Quantum Max Cut on a 3-regular graph with 12 vertices and 18 edges, with weights

On 12 qubits, hᵢⱼ = (1 − SWAPᵢⱼ)/2 projects on a singlet. Bound the top eigenvalue λ of Σ w hᵢⱼ over the 18 edges:
w = 3 on 4–5, 5–6, 6–12, 7–8
w = 2 on 1–2, 1–5, 2–3, 2–8, 3–4, 4–11, 7–10, 10–11
w = 1 on 1–3, 6–7, 8–9, 9–10, 9–12, 11–12

Bounds are rounded outwards (lower ones down, upper ones up). Percentages come from the printed bounds, and the share of λ that the matching achieves is rounded down.

Any state's score bounds λ from below. A maximum cut, {1,4,6,8,10} | {2,3,5,7,9,11,12}, misses 2–3, 9–12, 11–12, and scores 30/2 as a product state. Singlets on the matching 1–2, 4–5, 6–12, 7–8, 10–11 leave 1/4 on the other edges, and score 13 + 21/4 = 18.25.

From above, a star of d edges has Σh ≤ (d+1)/2, so the positive parts of 2⟨h⟩ − 1 form a fractional matching. Its dual, yᵢ + yⱼ ≥ w with y = 5/2 on {8}, 3/2 on {2,4,5,6,10,12} and 1/2 on {1,3,7,11} (0 elsewhere), gives λ ≤ (34 + 13.5)/2 = 23.75.

Squares of Hermitian operators are nonnegative, and expand by h² = h and {hᵢⱼ, hᵢₖ} = (hᵢⱼ + hᵢₖ − hⱼₖ)/2.
  (5 − 3(h₁,₂ + h₂,₃) − 2h₂,₈)² = 25 − 13.5(h₁,₂ + h₂,₃) − 10h₂,₈ − 4.5h₁,₃ − 3(h₁,₈ + h₃,₈), weight 22
  (8 − 5h₃,₄ − 3h₄,₅ − 4h₄,₁₁)² = 64 − 37.5h₃,₄ − 25.5h₄,₅ − 32h₄,₁₁ − 7.5h₃,₅ − 10h₃,₁₁ − 6h₅,₁₁, weight 12
  (7 − 4h₁,₅ − 3(h₄,₅ + h₅,₆))² = 49 − 28h₁,₅ − 22.5(h₄,₅ + h₅,₆) − 6(h₁,₄ + h₁,₆) − 4.5h₄,₆, weight 16
  (5 − 3(h₅,₆ + h₆,₁₂) − h₆,₇)² = 25 − 15(h₅,₆ + h₆,₁₂) − 6h₆,₇ − 1.5(h₅,₇ + h₇,₁₂) − 4.5h₅,₁₂, weight 21
  (5 − h₆,₇ − 4h₇,₈ − 2h₇,₁₀)² = 25 − 6h₆,₇ − 18h₇,₈ − 11h₇,₁₀ − 2h₆,₈ − h₆,₁₀ − 4h₈,₁₀, weight 16
  (3 − (h₂,₈ + h₈,₉) − 2h₇,₈)² = 9 − 3.5(h₂,₈ + h₈,₉) − 6h₇,₈ − (h₂,₇ + h₇,₉) − 0.5h₂,₉, weight 64
  (6 − 3h₇,₁₀ − 2h₉,₁₀ − 4h₁₀,₁₁)² = 36 − 18h₇,₁₀ − 13h₉,₁₀ − 22h₁₀,₁₁ − 3h₇,₉ − 6h₇,₁₁ − 4h₉,₁₁, weight 15
  (3 − (h₄,₁₁ + h₁₁,₁₂) − 2h₁₀,₁₁)² = 9 − 3.5(h₄,₁₁ + h₁₁,₁₂) − 6h₁₀,₁₁ − (h₄,₁₀ + h₁₀,₁₂) − 0.5h₄,₁₂, weight 18
  (7 − 5h₆,₁₂ − 3h₉,₁₂ − 2h₁₁,₁₂)² = 49 − 32.5h₆,₁₂ − 22.5h₉,₁₂ − 16h₁₁,₁₂ − 7.5h₆,₉ − 5h₆,₁₁ − 3h₉,₁₁, weight 10
  (3 − 2(h₁,₂ + h₁,₃ + h₂,₃))² = 9 − 6(h₁,₂ + h₁,₃ + h₂,₃), weight 25
The weighted sum is ≥ 0, with constant 22×25 + 12×64 + 16×49 + 21×25 + 16×25 + 64×9 + 15×36 + 18×9 + 10×49 + 25×9 = 5020. Dropping non-edges, each coefficient of −h should reach 224w:
  1–2: 22×13.5 + 25×6 = 447, short by 1
  1–3: 22×4.5 + 25×6 = 249
  1–5: 16×28 = 448
  2–3: 22×13.5 + 25×6 = 447, short by 1
  2–8: 22×10 + 64×3.5 = 444, short by 4
  3–4: 12×37.5 = 450
  4–5: 12×25.5 + 16×22.5 = 666, short by 6
  4–11: 12×32 + 18×3.5 = 447, short by 1
  5–6: 16×22.5 + 21×15 = 675
  6–7: 21×6 + 16×6 = 222, short by 2
  6–12: 21×15 + 10×32.5 = 640, short by 32
  7–8: 16×18 + 64×6 = 672
  7–10: 16×11 + 15×18 = 446, short by 2
  8–9: 64×3.5 = 224
  9–10: 15×13 = 195, short by 29
  9–12: 10×22.5 = 225
  10–11: 15×22 + 18×6 = 438, short by 10
  11–12: 18×3.5 + 10×16 = 223, short by 1
Since h ≤ 1, λ ≤ (5020 + 89)/224 < 22.8081.

Diagonalization certifies 20.3244 ≤ λ ≤ 20.3245. Measured from the lower end, the stars are 17% off and these squares 12%. At level k of a hierarchy, a semidefinite program finds the best sum of squares of degree-k polynomials in Paulis or swaps:
  Pauli level 1 (66 moments): λ ≤ 29.1782, 44% off
  swap level 1 (1551 moments, 1 s): λ ≤ 21.2441, 4.5% off
  Pauli level 2 (1551 moments, 2 s): λ ≤ 20.7413, 2.1% off

Uncertified ⟨h⟩ at swap level 1 (in brackets, the top eigenstate): 0.66 (0.67) on 1–2, 0.22 (0.24) on 1–3, 0.65 (0.49) on 1–5, 0.59 (0.53) on 2–3, 0.58 (0.56) on 2–8, 0.67 (0.52) on 3–4, 0.59 (0.74) on 4–5, 0.61 (0.50) on 4–11, 0.64 (0.58) on 5–6, 0.39 (0.29) on 6–7, 0.75 (0.80) on 6–12, 0.79 (0.81) on 7–8, 0.60 (0.58) on 7–10, 0.49 (0.49) on 8–9, 0.58 (0.49) on 9–10, 0.60 (0.54) on 9–12, 0.72 (0.76) on 10–11, 0.46 (0.28) on 11–12. The relaxation puts 4.043 on the 10 pairs within {1…5}, where a total spin ≥ 1/2 allows (5 − 1)(5 + 3)/8 = 4. That constraint alone gives 21.2299, closing 2% of the gap.

By the printed squares alone, the matching achieves 18.25/22.8081 ≥ 80.0% of λ. With an integral matching the star formula would read (34 + 13)/2 = 23.5, and the squares prove that too.